Weighted clusters for the spin-1/2 ring-exchange model on the pendant-spin maple-leaf lattice, J = (1, 1, 1, 1), K = 0.1

Spins 1/2 sit on the infinite maple-leaf lattice with one extra site hanging from every site. Its 2D cell has twelve sites (A1 to A6, B1 to B6), and A6(0,−1) is A6 shifted by (0,−1) cells. Each cell's 21 bonds form four symmetry classes:
class 1, J₁ = 1: A1–A2, A1–A5, A2–A5, A3–A4, A3–A6, A4–A6 (making triangles)
class 2, J₂ = 1: A1–A6(0,−1), A2–A3, A4–A5(−1,0) (making dimers)
class 3, J₃ = 1: A1–A3(0,−1), A1–A4(1,0), A2–A4, A2–A6(0,−1), A3–A5, A5–A6(1,0) (making hexagons)
class 4, J₄ = 1: A1–B1, A2–B4, A3–B5, A4–B3, A5–B6, A6–B2 (to the pendant sites, making dimers)
H = Σ J Sᵢ·Sⱼ + K Σ R counts each bond once, with K = 0.1 and ħ = 1. Each cell has a term R on the rings A1–A2–A6(0,−1)–A3(0,−1), A1–A4(1,0)–A6(1,0)–A5 and A2–A4–A3–A5. It is the cyclic permutation of the four spins plus its inverse. Bound the ground-state energy per site, e.

Bounds are rounded outwards (lower ones down, upper ones up), and a tiny safety margin can shift even round values. Gaps and percentages come from the printed numbers.

Let c₁, c₂, c₃, c₄ be the means of ⟨S·S⟩ over each class and r that of ⟨R⟩ over the rings. Then e = 0.5 c₁ + 0.25 c₂ + 0.5 c₃ + 0.5 c₄ + 0.025 r. One bond has S·S = −3/4, 1/4 at total spin 0, 1, with levels −0.75, 0.25. R lies between −2 and 2. Term by term, e ≥ −(7/4) × 0.75 − (1/4) × 0.2 = −1.3625.

Any state bounds e from above. These repeat a unit along the given cell vectors, perhaps with commuting or disjoint gates on top, so that interval arithmetic can evaluate them on the infinite lattice.
optimized unit | repeated by | e ≤
24 unentangled spins | (1,2) (1,0) | −0.2766
one 12-site cluster | (1,0) (0,1) | −0.4359
one 12-site cluster joined by two 4-site gates | (1,0) (0,1) | −0.4415

For Anderson's cluster bound, spread one cell's total couplings, 6 for c₁, 3 for c₂, 6 for c₃, 6 for c₄ and 0.3 for r, over the matching terms in a cluster, to make an operator W. Averaged over its symmetry copies, ⟨W⟩ = 12e in the ground state, so e ≥ λ/12 for its lowest eigenvalue λ. The weights can be tuned, and other terms added with weights that cancel over equivalent places, since neither changes that average. These are five of 46 clusters tried with tuned weights, each the best trade-off of bound and simplicity in its size range, except V, picked as a weaker contrast:
I, A1 with its six neighbours: A1, A4(1,0), A5, A2, A6(0,−1), A3(0,−1), B1
II, a class-1 bond with seven of its eight neighbours: A1, A2, A5, A6(0,−1), A3(0,−1), A4(1,0), A3, B1, B4
III, a class-1 bond with its eight neighbours and one further site: A1, A2, A5, A6(0,−1), A3(0,−1), A4(1,0), A3, A4, B1, B4, B5(0,−1)
IV, a class-1 triangle with its nine neighbours: A1, A2, A5, A3, A4(1,0), A6(0,−1), A4, A3(0,−1), A6(1,0), B1, B4, B6
V, a class-2 bond with its eight neighbours and two further sites: A1, A6(0,−1), A2, A3(0,−1), A5, A4(0,−1), A4(1,0), A5(−1,−1), B1, B2(0,−1), A3, A2(0,−1)

The table has certified lower bounds on e, with the number of free weights in brackets. The gap is from a row's best bound to the best trial state's energy, relative to 0.4478, that state's depth below the infinite-temperature energy 0.00625.
cluster | sites | bonds by class | equal weights | tuned weights | added pair terms | added four-site terms | gap | seconds
I | 7 | 4+2+3+1 | −0.6543 | −0.5002 (6) | −0.5002 (7) | −0.4996 (10) | 13% | 0.1
II | 9 | 4+3+4+2 | −0.6171 | −0.4982 (9) | −0.4921 (18) | −0.4901 (108) | 11% | 2
III | 11 | 5+3+5+3 | −0.5788 | −0.4915 (13) | −0.4860 (30) | not run | 9.9% | 1
IV | 12 | 6+3+6+3 | −0.6001 | −0.4889 (2) | none free | none free | 11% | 0.4
V | 12 | 6+5+6+2 | −0.5745 | −0.4966 (6) | −0.4914 (10) | not run | 11% | 0.6
On III, tuned weights close 64% of the gap from −0.5788 and added pair terms 4.0%. The 11 sites of III beat the 12 of V by 0.0054.

Number the sites of IV from 1 to 12. Each row's terms share its weight evenly.
for | terms | equal weight | mean in a ground state of that W | tuned weight
c₁ | 1–2, 1–3, 2–3 | 3 | −0.068 | 5.4
c₁ | 4–7, 5–9, 6–8 | 3 | −0.723 | 0.6
c₂ | 1–6, 2–4, 3–5 | 3 | 0.028 | 3
c₃ | 1–5, 2–6, 3–4 | 3 | −0.151 | 3.4
c₃ | 1–8, 2–7, 3–9 | 3 | −0.026 | 2.6
c₄ | 1–10, 2–11, 3–12 | 6 | −0.711 | 6
r | 1–2–6–8, 1–5–9–3, 2–7–4–3 | 0.3 | −0.368 | 0.3
Equal weights let c₁ be −0.723 on 4–7 but −0.068 on the equivalent 1–2. Tuning gives these two terms the weights 0.20 and 1.8, and both means become −0.136 in a mixture of the tuned W's lowest states. For total Sᶻ = 0, 1, 2, 3, 4, W's lowest levels are −5.8669, −5.8617, −5.8132, −5.7295, −3.7654, and no other sector goes below the least of them. With these rounded weights, interval Cholesky factorization proves W ≥ −5.8669, so e ≥ −0.4890. The table's −0.4889 comes from a separate certificate, with the weights tuned to seven decimals.

The best lower bound is the table's entry for III with added pair terms, whose certificate isn't printed. So −0.4860 ≤ e ≤ −0.4415, which is 0.1649 to 0.2094 below the unentangled state's −0.2766. Diagonalizing 12 sites with periods (1,0) (0,1) gives an uncertified −0.4472.
uncertified mean | optimum of cluster III | best trial state | difference × coefficient in e
c₁ | −0.1220 | −0.1324 | −0.0052
c₂ | −0.0819 | −0.0963 | −0.0036
c₃ | −0.2090 | −0.0527 | 0.0782
c₄ | −0.5886 | −0.6454 | −0.0284
r | −0.2280 | −0.0909 | 0.0034
The last column adds up to 0.0444, which differs from cluster III's gap of 0.0445 owing to rounding.

Retuning cluster IV, without added terms, at other values of K gives these bounds, beside some of its uncertified means:
K | e ≥ | r
−0.5 | −0.5278 | 0.57
−0.3 | −0.5036 | 0.39
−0.1 | −0.4897 | 0.16
0.3 | −0.5032 | −0.42
0.5 | −0.5303 | −0.65
0.9 | −0.6160 | −1.00
Used as a trial state at another K, the original ground state has energy e + (0.25 r)(K − 0.1), which can't be below that row's bound. Since e ≤ −0.4415, K = 0.9 gives r ≥ (−0.6160 + 0.4415)/0.2 ≥ −0.873 and K = −0.5 gives r ≤ (−0.5278 + 0.4415)/(−0.15) ≤ 0.576.